Bounds on the width of the lowest band of a planar rotor in the potential 8 cos φ + 5 cos 4φ − 8 cos 6φ

A planar rotor has H = (n − g)² + V in units of its rotational constant, with V = 8 cos φ + 5 cos 4φ − 8 cos 6φ and n = −i d/dφ on functions of period 2π. A flux of g quanta threads its ring. Bound the width of the lowest band, Δ, which is the ground energy at g = ½ minus that at g = 0.

Bounds, including derived ones, are rounded outwards (lower ones down, upper ones up). The relative width of Δ's interval comes from the printed numbers.

Gauging g away makes ψ periodic at g = 0 and antiperiodic at g = ½. Let E₀ be the lowest periodic level, and E₊ and E₋ the lowest even and odd antiperiodic ones, so that Δ = min(E₊, E₋) − E₀. In z = cos φ, V = −256z⁶ + 424z⁴ − 184z² + 8z + 13. Each of these states has the sign of a known function G, so μₜ = ∫zᵗ Gψ dφ are moments of a positive measure (Handy and Bessis). Write (H − E)Gh = GR, with primes for d/dz. Then ∫GRψ = 0 for h = zᵗ is their recursion, and their Hankel minors are nonnegative.
For E₀, with G = 1 and μ₀ = 1:
  R = (z² − 1)h″ + zh′ + (−256z⁶ + 424z⁴ − 184z² + 8z + 13 − E)h
  −256μₜ₊₆ + 424μₜ₊₄ − 184μₜ₊₂ + 8μₜ₊₁ + [(t² + 13) − E]μₜ − t(t − 1)μₜ₋₂ = 0
  μ₆ = (13 − E + 8μ₁ − 184μ₂ + 424μ₄)/256
  μ₇ = (14μ₁ − Eμ₁ + 8μ₂ − 184μ₃ + 424μ₅)/256
  μ₈ = (625 − 53E + 424μ₁ − 9208μ₂ − 32Eμ₂ + 256μ₃ + 16584μ₄)/8192
  μ₄μ₆ − μ₅² = (13μ₄ − Eμ₄ + 8μ₁μ₄ − 184μ₂μ₄ + 424μ₄² − 256μ₅²)/256 ≥ 0
For E₊, with G = cos(φ/2) and μ₀ = 1:
  R = (z² − 1)h″ + (2z − 1)h′ + (−256z⁶ + 424z⁴ − 184z² + 8z + 13.25 − E)h
  −256μₜ₊₆ + 424μₜ₊₄ − 184μₜ₊₂ + 8μₜ₊₁ + [0.25(4t² + 4t + 53) − E]μₜ − tμₜ₋₁ − t(t − 1)μₜ₋₂ = 0
  μ₆ = (53 − 4E + 32μ₁ − 736μ₂ + 1696μ₄)/1024
  μ₇ = (−4 + 61μ₁ − 4Eμ₁ + 32μ₂ − 736μ₃ + 1696μ₅)/1024
  μ₈ = (2553 − 212E + 1440μ₁ − 36544μ₂ − 128Eμ₂ + 1024μ₃ + 66336μ₄)/32768
  μ₄μ₆ − μ₅² = (53μ₄ − 4Eμ₄ + 32μ₁μ₄ − 736μ₂μ₄ + 1696μ₄² − 1024μ₅²)/1024 ≥ 0
For E₋, with G = sin(φ/2) and μ₀ = 1:
  R = (z² − 1)h″ + (2z + 1)h′ + (−256z⁶ + 424z⁴ − 184z² + 8z + 13.25 − E)h
  −256μₜ₊₆ + 424μₜ₊₄ − 184μₜ₊₂ + 8μₜ₊₁ + [0.25(4t² + 4t + 53) − E]μₜ + tμₜ₋₁ − t(t − 1)μₜ₋₂ = 0
  μ₆ = (53 − 4E + 32μ₁ − 736μ₂ + 1696μ₄)/1024
  μ₇ = (4 + 61μ₁ − 4Eμ₁ + 32μ₂ − 736μ₃ + 1696μ₅)/1024
  μ₈ = (2553 − 212E + 1952μ₁ − 36544μ₂ − 128Eμ₂ + 1024μ₃ + 66336μ₄)/32768
  μ₄μ₆ − μ₅² = (53μ₄ − 4Eμ₄ + 32μ₁μ₄ − 736μ₂μ₄ + 1696μ₄² − 1024μ₅²)/1024 ≥ 0

An h with R > 0 contradicts this, and so excludes E. For G = 1 and E = −5.6,
  h = z⁸ + 100z⁷ − 150z⁵ + 10z⁴ + 53z³ − 10z² + 17z
  h′ = 8z⁷ + 700z⁶ − 750z⁴ + 40z³ + 159z² − 20z + 17
  h″ = 56z⁶ + 4200z⁵ − 3000z³ + 120z² + 318z − 20
  R = −256z¹⁴ − 25600z¹³ + 424z¹² + 80800z¹¹ − 2744z¹⁰ − 95560z⁹ + 7682.6z⁸ + 52480z⁷ − 7336z⁶ − 13204z⁵ + 2610z⁴ + 1254.8z³ − 210z² + 15.2z + 20
R is positive for −1 < z < 1, with minimum 1.1 at z ≈ −0.285. Here h changes sign at z = 0. Kept only where h < 0, so that hR < 0, the test function is a trial state of energy below E, so E₀ < −5.6.
For G = sin(φ/2) and E = −8.5,
  h = z⁶ − 1.5z⁴ + 0.6z³ + 1.2z² + 0.07z + 0.12
  h′ = 6z⁵ − 6z³ + 1.8z² + 2.4z + 0.07
  h″ = 30z⁴ − 18z² + 3.6z + 2.4
  R = −256z¹² + 808z¹⁰ − 153.6z⁹ − 1127.2z⁸ + 244.48z⁷ + 817.83z⁶ − 86.72z⁵ − 257.745z⁴ + 10.97z³ + 31.58z² + 1.4225z + 0.28
R is positive for −1 < z < 1, with minimum 0.013 at z ≈ −0.582. As h > 0 too, the local energy E + R/h exceeds E, and E₋ > −8.5 (Barta).
The table has the best bounds found as more moments are used, each with an exactly checked h. Diagonalization guides the search for E.

moments up to | E₀ | E₊ | E₋ | Δ | seconds
z⁶ | [−15.4, 13.4] | [−15.2, 13.6] | [−15.2, 13.7] | ≤ 29 | 0.07
z⁸ | [−14.7, 10.8] | [−12.6, 12.9] | [−14.2, 9.4] | ≤ 24.1 | 0.08
z¹⁰ | [−12.5, 0.2] | [−10.8, 4.4] | [−10.0, 0.2] | ≤ 12.7 | 0.09
z¹² | [−8.1, −0.2] | [−7.8, 0.2] | [−8.0, −5.4] | ≤ 2.7 | 0.1
z¹⁶ | [−7.3, −6.1] | [−5.68, −4.93] | [−7.17, −6.1] | ≤ 1.2 | 0.1
z²⁰ | [−6.729, −6.652] | [−5.352, −5.289] | [−6.715, −6.667] | ≤ 0.062 | 0.2
z²⁴ | [−6.6925, −6.6873] | [−5.3281, −5.3197] | [−6.6909, −6.6888] | ≤ 0.0037 | 0.3
z²⁸ | [−6.69005, −6.68978] | [−5.32378, −5.32349] | [−6.69004, −6.68977] | ≤ 0.00028 | 0.5
z³² | [−6.689924, −6.689910] | [−5.3236417, −5.3236357] | [−6.6899087, −6.6899011] | [0.0000013, 0.0000229] | 0.7
z⁴⁰ | [−6.6899169480, −6.6899169421] | [−5.323638866, −5.323638854] | [−6.6899048035, −6.6899047971] | [0.0000121386, 0.0000121509] | 2

The last interval for Δ has a width of 0.0010 times its midpoint. At g = ½ the ground state is odd about φ = 0 in this gauge, and the first excitation energy lies in [1.3662659311, 1.3662659495].

The same method gives Δ as the moment of inertia is scaled, with V and the unit of energy kept. The factors 2 and 3 were not tried, as diagonalization gives too small a Δ there.

factor | Δ
0.5 | [0.00091971, 0.00092046]
1 | [0.0000121386, 0.0000121509]